Ising model on the rhombohedral lattice of chains, with J₁, J₂, J₃ and J₄

The infinite rhombohedral lattice of chains consists of the integer points (x, y, z) with x − y ≡ z mod 3, with metric R² = 10x² + 10xy + 10y² + z². Each site has a spin σ = ±1, and H = Σ J σᵢσⱼ, counting each pair once, with couplings labelled by symmetry class.

class | R² | example | pairs per site
1 | 9 | (0,0,0) to (0,0,3) | 1
2 | 11 | (0,0,0) to (1,0,1) | 3
3 | 14 | (0,0,0) to (0,1,2) | 3
4 | 26 | (0,0,0) to (1,0,4) | 3

Bound the ground-state energy per site, E₀, for (J₁, J₂, J₃, J₄) = (4, −2, −2, 1), (4, 3, 2, 2), (3, 1, 2, 1) and (10, 3, 4, −1).

With spatial averages C = ⟨σᵢσⱼ⟩, the energy per site is E = J₁C₁ + 3J₂C₂ + 3J₃C₃ + 3J₄C₄. An inequality that holds in every state of a small cluster can be averaged over all the cluster's symmetry images. That makes it a linear constraint on these moments in any configuration, periodic or not. Below, a, b, c, … are the values on a cluster's sites, in order, and brackets give the classes of their pairs. Each step adds a constraint that the last optimum violates, and minimizes E again. The steps were picked from a wider search, with the final certificate known.

For (4, −2, −2, 1), E = 4C₁ − 6C₂ − 6C₃ + 3C₄. Term by term, E ≥ −19 at the moments (C₁, C₂, C₃, C₄) = (−1, 1, 1, −1).
On the triangle a (0,0,0), b (1,0,1), c (0,0,3) [ac in class 1; ab in 2; bc in 3], ⟨(a−b+c)²⟩ = 3 + 2C₁ − 2C₂ − 2C₃ ≥ 1, as the sum is odd, so L₁ = 1 + C₁ − C₂ − C₃ ≥ 0. It was −2 at the last optimum; now linear programming gives E ≥ −11 at (1, 1, 1, −1).
On the triangle a (0,0,−3), b (0,0,0), c (1,0,1) [ab in 1; bc in 2; ac in 4], (a−b+c)² ≥ 1 gives L₂ = 1 − C₁ − C₂ + C₄ ≥ 0. It was −2; now E ≥ −9 at (0, 0, 1, −1).
On (1,0,−2), (0,0,0), (0,1,2) [ab, bc in 3; ac in 4], (a−b+c)² ≥ 1 gives L₃ = 1 − 2C₃ + C₄ ≥ 0. It was −2; now E ≥ −8 at (−1/2, 1/2, 0, −1).
The certificate is E + 8 = 5L₁ + L₂ + (1/2)L₃ + (3/2)(1 + C₄), in which no term is negative. From above, a search of periodic cells suggests σ = −1 only where z ≡ 0, 1, 2, 3 mod 8 (8-site cell). Per cell 6 of 8, 6 of 24, 12 of 24 and 24 of 24 pairs are antiparallel, which matches the optimum, so E₀ = −8.
Relative to the ordering energy (a uniformly random configuration’s energy minus this one’s), 8, the gap went 138%, 38%, 13%, 0, and dropping one constraint reopens it to 63% (L₁), 13% (L₂) or 13% (L₃). For general couplings the multipliers are (J₁ − 3J₂)/2 on L₁, (−J₁ − 3J₂)/2 on L₂, (3J₂ − J₁ − 6J₃)/4 on L₃ and (3J₁ + 3J₂ + 6J₃ + 12J₄)/4 on (1 + C₄). Varying J₄ alone, the proof holds for J₄ ≥ 1/2. Below 1/2 the structure is beaten by σ = +1 everywhere, with moments (1, 1, 1, 1).

For (4, 3, 2, 2), E = 4C₁ + 9C₂ + 6C₃ + 6C₄. With L₁ to L₃, E ≥ −25 at (−1, −1, −1, −1).
On (0,0,0), (1,0,1), (0,1,2) [ab, bc in 2; ac in 3], (a+b+c)² ≥ 1 gives L₄ = 1 + 2C₂ + C₃ ≥ 0. It was −2; now E ≥ −16 at (−1, 0, −1, −1).
On the sites of L₂, (a+b+c)² ≥ 1 gives L₅ = 1 + C₁ + C₂ + C₄ ≥ 0. It was −1; now E ≥ −12 at (0, 0, −1, −1).
On the sites of L₃, (a+b+c)² ≥ 1 gives L₆ = 1 + 2C₃ + C₄ ≥ 0. It was −2; now E ≥ −17/2 at (1/2, −1/2, 0, −1).
The certificate is E + 17/2 = (5/2)L₄ + 4L₅ + (7/4)L₆ + (1/4)(1 + C₄). Take σ = −1 only where z ≡ 0, 1, 3, 6 mod 8 (8-site cell). Per cell 2 of 8, 18 of 24, 12 of 24 and 24 of 24 pairs are antiparallel, which matches the optimum, so E₀ = −17/2.
Relative to the ordering energy, 17/2, the gap went 194%, 88%, 41%, 0, and dropping one constraint reopens it to 53% (L₄), 71% (L₅) or 41% (L₆). For general couplings the multipliers are (3J₂ − J₁)/2 on L₄, J₁ on L₅, (J₁ − 3J₂ + 6J₃)/4 on L₆ and (3J₂ + 12J₄ − 5J₁ − 6J₃)/4 on (1 + C₄). Varying J₄ alone, the proof holds for J₄ ≥ 23/12.

For (3, 1, 2, 1), E = 3C₁ + 3C₂ + 6C₃ + 3C₄. With L₁ to L₆, E ≥ −33/5 at (−1, −1/5, −3/5, 1/5).
On the sites of L₁, (a+b+c)² ≥ 1 gives L₇ = 1 + C₁ + C₂ + C₃ ≥ 0. It was −4/5; now E ≥ −5 at (−1, 1/3, −1/3, −1/3).
The certificate is E + 5 = L₅ + 2L₆ + 2L₇. Take σ = −1 only where x + z ≡ 0 mod 2 (2-site cell). Per cell 2 of 2, 2 of 6, 4 of 6 and 4 of 6 pairs are antiparallel, which matches the optimum, so E₀ = −5.
Relative to the ordering energy, 5, the gap went 32%, 0, and dropping one constraint reopens it to 20% (L₅), 80% (L₆) or 32% (L₇). The simpler choice of σ = +1 everywhere has moments (1, 1, 1, 1), so the certificate's nonzero terms are L₅ = 4, L₆ = 4 and L₇ = 4, and it lies 4 + 2·4 + 2·4 = 20 above the lower bound.

For (10, 3, 4, −1), E = 10C₁ + 9C₂ + 12C₃ − 3C₄. With L₁ to L₇, E ≥ −16 at (−1, 1, −1, 1).
On the sites of L₄, (a−b+c)² ≥ 1 gives L₈ = 1 − 2C₂ + C₃ ≥ 0. It was −2; now E ≥ −15 at (0, 0, −1, 1).
The certificate is E + 15 = 10L₇ + (1/2)L₈ + (3/2)(1 + C₃) + 3(1 − C₄). Take σ = −1 only where z ≡ 0, 1 mod 4 (4-site cell). Per cell 2 of 4, 6 of 12, 12 of 12 and 0 of 12 pairs are antiparallel, which matches the optimum, so E₀ = −15.
Relative to the ordering energy, 15, the gap went 6.7%, 0, and dropping one constraint reopens it to 67% (L₇) or 6.7% (L₈). As C₁ = L₇ + (1/2)L₈ − (3/2)(1 + C₃), any configuration within ε of E₀ has −ε ≤ C₁ ≤ ε.

The searches whose results were kept took 0.7 s.